Two-electron density-matrix bounds for nitrosomethane (CH₃NO), (12e, 11o)

The model geometry is Cs, with these bond lengths in Å: C–N 1.44; N–O 1.21; C–H1, C–H2 1.09; C–H3 1.09. Angles: O–N–C 117°, H3–C–N 114°, H1–C–N 107°. Dihedrals: H1–C–N–O −123°, H3–C–N–O 0°. H is the Coulomb Hamiltonian of 12 electrons in the 11 natural orbitals of a ¹A′ CASSCF/cc-pVDZ solution, with 6 inner orbitals (6 a′) kept full. This finite model is defined by its integrals in double precision, and its lower bounds say nothing about the continuum.

Orbitals (Cs labels; main atomic weights):
1 (a′): nonbonding; N 2s 43%, O 2p 34%
2 (a′): σ(C–N, C–H); C 2s 48%, H1/H2 1s 24%
3 (a′): σ(C–H3); C 2p 55%, H3 1s 29%
4 (a″): σ(C–H1, C–H2); C 2p 56%, H1/H2 1s 41%
5 (a′): σ(C–N); N 2p 44%, C 2p 41%
6 (a″): π(N–O); O 2p 58%, N 2p 40%
7 (a″): π*(N–O); N 2p 55%, O 2p 41%
8 (a′): σ*(C–N); C 2p 33%, N 2p 29%, C 2s 19%
9 (a″): σ*(C–H1, C–H2); H1/H2 1s 53%, C 2p 38%
10 (a′): σ*(C–H3); C 2p 37%, H3 1s 29%
11 (a′): σ*(C–H); H1/H2 1s 29%, C 2s 27%, H3 1s 20%

The determinant Φ with occupations |22222200000⟩ lies at −168.8384 hartree. E is H's lowest singlet eigenvalue, in millihartree (mEh) from there, and −E will be called the correlation energy. How closely does each positivity condition bound E, and what does it forbid?

Energy bounds are rounded outwards (lower ones down, upper ones up). The gaps and percentages that follow come from the printed numbers, and are rounded down where marked ≥.

⟨H⟩ is linear in the one- and two-electron density matrices (the moments), so its minimum under conditions that every state obeys is a lower bound, here certified in interval arithmetic. The minimizing moments are called the optimum. With annihilators a, occupations n = a†a and their total N, ⟨B†B⟩ ≥ 0 for any linear combination B of monomials aa (D), a†a† (Q) or a†a (G). For aaa (T1) or a†aa (T2), the three-electron terms cancel in ⟨B†B + BB†⟩ ≥ 0. The moments are spin-invariant, and obey the sum rules ⟨X(N − 12)⟩ = ⟨XS_z⟩ = 0 for X = 1 or a†a. So the 12 electrons form 21 singlet and 45 triplet pairs, and the 10 holes 15 and 30. The 1,969 distinct moments fill blocks of these sizes.
operators | A′ | A″
D, Q, spin 0 | 38 | 28
D, Q, spin 1 | 27 | 28
G, spin 0 | 65 | 56
G, spin 1 | 65 | 56
T1, spin 1/2 | 224 | 216
T1, spin 3/2 | 77 | 88
T2, spin 1/2 | 679 | 652
T2, spin 3/2 | 301 | 304

H couples Φ by V = 196 mEh to a function with occupations |22222020000⟩ that lies Δ = 742 above it, so those two alone reach about Δ/2 − √(V² + Δ²/4) = −49. Full CI (30,632 ¹A′ functions) gives a state Ψ with the leading weights |22222200000⟩ 0.900, |22222020000⟩ 0.051, |22220202000⟩ 0.0061, |22202200200⟩ 0.0037, |22022200020⟩ 0.0032, |22112200110⟩ 0.0032 and occupations 1.992, 1.984, 1.978, 1.977, 1.974, 1.889, 0.119, 0.026, 0.021, 0.020, 0.019. Ψ proves E ≤ −142.822 and is numerically exact, so a lower bound's gap to that is its own slack. Among cheaper upper bounds, CISD (258 functions) gives −132.9, CISDT (1,762 functions) gives −133.7 and CISDTQ (6,824 functions) gives −142.49.

In the ladder, Pauli caps each spin orbital at one electron. An eigenvalue is the least value of a condition's mean square over B with coefficients of norm 1, and the last column has those below −10⁻⁵ of the next two conditions, at each optimum.
conditions | E ≥ | gap | gap over −E | seconds | eigenvalues
D | −10617 | 10474.178 | 7334% | 2.1 | Q −4.8, G −29
D+Pauli | −8210 | 8067.178 | 5648% | 2.0 | Q −1.0, G −9.0
DQ | −1546 | 1403.178 | 982% | 1.9 | G −3.3, T1 −0.50
DG | −182.0 | 39.178 | 27% | 2.7 | Q −0.087, T1 −0.085
DQG | −166.4 | 23.578 | 17% | 2.9 | T1 −0.0098, T2 −0.017
DQG+T1 | −151.72 | 8.898 | 6.2% | 7.6 | T2 −0.0054
DQG+T2 | −143.359 | 0.537 | 0.38% | 85 | T1 −0.00004
DQG+T1+T2 | −143.357 | 0.535 | 0.37% | 93 | –

D alone lets orbital 1 [nonbonding] hold 5.33 electrons, and Pauli closes 23% of the D gap.

The D+Pauli optimum violates Q, for example on orbitals 1 [nonbonding] and 6 [π(N–O)]. For B = a†₁↑a†₆↑, B†B = (1−n₁↑)(1−n₆↑) = 1 − n₁↑ − n₆↑ + n₁↑n₆↑ has the rounded mean 0.000 in Ψ, but −0.915 in that optimum. In all, Q closes 83% of the D+Pauli gap. Imposing this inequality alone gives E ≥ −7739, or 7.1% of the gain from Q. All of Q on these 2 orbitals gives E ≥ −7545, or 10% of that gain.

The DQ optimum violates G, for example on orbitals 7 [π*(N–O)] and 11 [σ*(C–H)]. For B = a†₇↑a₁₁↓, B†B = (1−n₇↑)n₁₁↓ = n₁₁↓ − n₇↑n₁₁↓ has the mean 0.009 in Ψ, but −0.508 in that optimum. In all, G closes 98% of the DQ gap. Imposing this inequality alone gives E ≥ −1542, or 0.3% of the gain from G. All of G on these 2 orbitals gives E ≥ −1536, or 0.7% of that gain.

The DG optimum violates Q, for example on orbitals 1 [nonbonding] and 7 [π*(N–O)]. Take B₁ = a†₇↑a†₇↓ and B₂ = a†₁↑a†₁↓.
rounded mean of | Ψ | DG
B₁†B₁ = (1−n₇↑)(1−n₇↓) = 1 − n₇↑ − n₇↓ + n₇↑n₇↓ | 0.938 | 0.911
B₂†B₂ = (1−n₁↑)(1−n₁↓) = 1 − n₁↑ − n₁↓ + n₁↑n₁↓ | 0.003 | −0.002
B₁†B₂ = a₇↓a₇↑a†₁↑a†₁↓ = a†₁↑a†₁↓a₇↓a₇↑ | −0.050 | −0.125
The last column's −0.002 for B₂ is already impossible, and the cross term makes it worse. For B = B₁ + 5B₂, ⟨B†B⟩ = 0.911 − 25×0.002 − 10×0.125 = −0.389, against 0.513 in Ψ. In all, Q closes 40% of the DG gap. Imposing this 2×2 block alone gives E ≥ −180.2, or 12% of the gain from Q. All of Q on these 2 orbitals gives E ≥ −180.2, or 12% of that gain.

The DQG optimum violates T1, for example on orbitals 4 [σ(C–H1, C–H2)], 7 [π*(N–O)] and 9 [σ*(C–H1, C–H2)]. For B = a₉↑a₇↑a₄↑ (braces are anticommutators), {B†, B} = n₄↑n₇↑n₉↑ + (1−n₄↑)(1−n₇↑)(1−n₉↑) = 1 − n₄↑ − n₇↑ − n₉↑ + n₄↑n₇↑ + n₄↑n₉↑ + n₇↑n₉↑ has the mean 0.0027 in Ψ, but −0.0013 in that optimum. In all, T1 closes 62% of the DQG gap. Imposing this inequality alone gains next to nothing. All of T1 on these 3 orbitals gains next to nothing.

The DQG optimum violates T2, for example on orbitals 2 [σ(C–N, C–H)], 5 [σ(C–N)], 8 [σ*(C–N)] and 11 [σ*(C–H)]. Take B₁ = a†₂↓a₁₁↑a₈↑, B₂ = a†₁₁↓a₈↑a₅↑ and B₃ = a†₁₁↓a₁₁↑a₂↑.
rounded mean of | Ψ | DQG
{B₁†, B₁} = (1−n₂↓)n₈↑n₁₁↑ + n₂↓(1−n₈↑)(1−n₁₁↑) = n₂↓ − n₂↓n₈↑ − n₂↓n₁₁↑ + n₈↑n₁₁↑ | 0.9735 | 0.9806
{B₂†, B₂} = n₅↑n₈↑(1−n₁₁↓) + (1−n₅↑)(1−n₈↑)n₁₁↓ | 0.0044 | 0.0025
{B₃†, B₃} = n₂↑n₁₁↑(1−n₁₁↓) + (1−n₂↑)(1−n₁₁↑)n₁₁↓ | 0.0043 | 0.0010
{B₁†, B₂} = −[n₈↑ + (1−n₈↑)]a†₁₁↑a†₁₁↓a₅↑a₂↓ = −a†₁₁↑a†₁₁↓a₅↑a₂↓ | 0.0230 | 0.0528
{B₁†, B₃} = −[n₁₁↑ + (1−n₁₁↑)]a†₈↑a†₁₁↓a₂↓a₂↑ = −a†₈↑a†₁₁↓a₂↓a₂↑ | −0.0053 | 0.0345
{B₂†, B₃} = [(1−n₁₁↓) + n₁₁↓]a†₅↑a†₈↑a₁₁↑a₂↑ = a†₅↑a†₈↑a₁₁↑a₂↑ | −0.0013 | −0.0008
For B = B₁ − 8B₂ − 8B₃, the last column gives ⟨B†B + BB†⟩ = 0.9806 + 64×0.0025 + 64×0.0010 − 16×0.0528 − 16×0.0345 − 128×0.0008 = −0.2946, against 1.0807 in Ψ. In all, T2 closes 98% of the DQG gap. Imposing this 3×3 block alone gives E ≥ −166.2, or 0.9% of the gain from T2. All of T2 on these 4 orbitals gives E ≥ −164.6, or 7.8% of that gain.

The DQG+T1 optimum violates T2, for example on orbitals 1 [nonbonding], 2 [σ(C–N, C–H)], 3 [σ(C–H3)] and 6 [π(N–O)]. Take B₁ = a†₆↓a₂↑a₁↑, B₂ = a†₆↓a₃↑a₁↑, B₃ = a†₁↓a₆↑a₂↑ and B₄ = a†₁↓a₆↑a₃↑, with {B₁†, B₄} = {B₂†, B₃} = 0.
rounded mean of | Ψ | DQG+T1
{B₁†, B₁} = n₁↑n₂↑(1−n₆↓) + (1−n₁↑)(1−n₂↑)n₆↓ = n₆↓ + n₁↑n₂↑ − n₁↑n₆↓ − n₂↑n₆↓ | 0.05431 | 0.05521
{B₂†, B₂} = n₁↑n₃↑(1−n₆↓) + (1−n₁↑)(1−n₃↑)n₆↓ | 0.05411 | 0.05502
{B₃†, B₃} = (1−n₁↓)n₂↑n₆↑ + n₁↓(1−n₂↑)(1−n₆↑) | 0.00348 | 0.00500
{B₄†, B₄} = (1−n₁↓)n₃↑n₆↑ + n₁↓(1−n₃↑)(1−n₆↑) | 0.00383 | 0.00386
{B₁†, B₂} = [n₁↑(1−n₆↓) − (1−n₁↑)n₆↓]a†₂↑a₃↑ = (n₁↑ − n₆↓)a†₂↑a₃↑ | 0.00003 | 0.00193
{B₁†, B₃} = [n₂↑ + (1−n₂↑)]a†₁↑a†₁↓a₆↓a₆↑ = a†₁↑a†₁↓a₆↓a₆↑ | 0.01192 | 0.01316
{B₂†, B₄} = [n₃↑ + (1−n₃↑)]a†₁↑a†₁↓a₆↓a₆↑ = a†₁↑a†₁↓a₆↓a₆↑ | 0.01192 | 0.01316
{B₃†, B₄} = [(1−n₁↓)n₆↑ − n₁↓(1−n₆↑)]a†₂↑a₃↑ = −(n₁↓ − n₆↑)a†₂↑a₃↑ | 0.00006 | −0.00146
For B = B₁ + 2B₂ − 5B₃ − 8B₄, the last column gives ⟨B†B + BB†⟩ = 0.05521 + 4×0.05502 + 25×0.00500 + 64×0.00386 + 4×0.00193 − 10×0.01316 − 32×0.01316 − 80×0.00146 = −0.01447, against 0.10715 in Ψ. In all, T2 closes 94% of the DQG+T1 gap. Imposing this 4×4 block alone gains next to nothing. All of T2 on these 4 orbitals gains next to nothing.

The optima's moments, here and above, are uncertified. In this selection, n with no arrow counts both spins.
rounded mean of | Ψ | DQG+T1+T2 | DQG+T1 | DQG | DQ
n₁ | 1.992 | 1.992 | 1.989 | 1.987 | 1.220
n₂ | 1.984 | 1.984 | 1.982 | 1.975 | 1.371
n₃ | 1.978 | 1.978 | 1.974 | 1.973 | 1.363
n₄ | 1.977 | 1.976 | 1.974 | 1.972 | 1.250
n₅ | 1.974 | 1.974 | 1.969 | 1.968 | 1.137
n₆ | 1.889 | 1.889 | 1.887 | 1.885 | 1.016
n₇ | 0.119 | 0.119 | 0.126 | 0.130 | 1.001
n₈ | 0.026 | 0.027 | 0.030 | 0.031 | 0.966
n₉ | 0.021 | 0.021 | 0.024 | 0.027 | 0.906
n₁₀ | 0.020 | 0.021 | 0.022 | 0.025 | 0.886
n₁₁ | 0.019 | 0.020 | 0.022 | 0.025 | 0.884
a†₇↑a†₇↓a₆↓a₆↑ | −0.224 | −0.224 | −0.226 | −0.226 | −0.001
a†₈↑a†₈↓a₅↓a₅↑ | −0.081 | −0.082 | −0.084 | −0.092 | −0.132
a†₉↑a†₉↓a₄↓a₄↑ | −0.063 | −0.063 | −0.067 | −0.067 | −0.133

So −143.357 ≤ E ≤ −142.822. CISD provably holds at least 132.9/166.4 ≥ 79.8% of the correlation energy by DQG, and 132.9/143.357 ≥ 92.7% by DQG+T1+T2.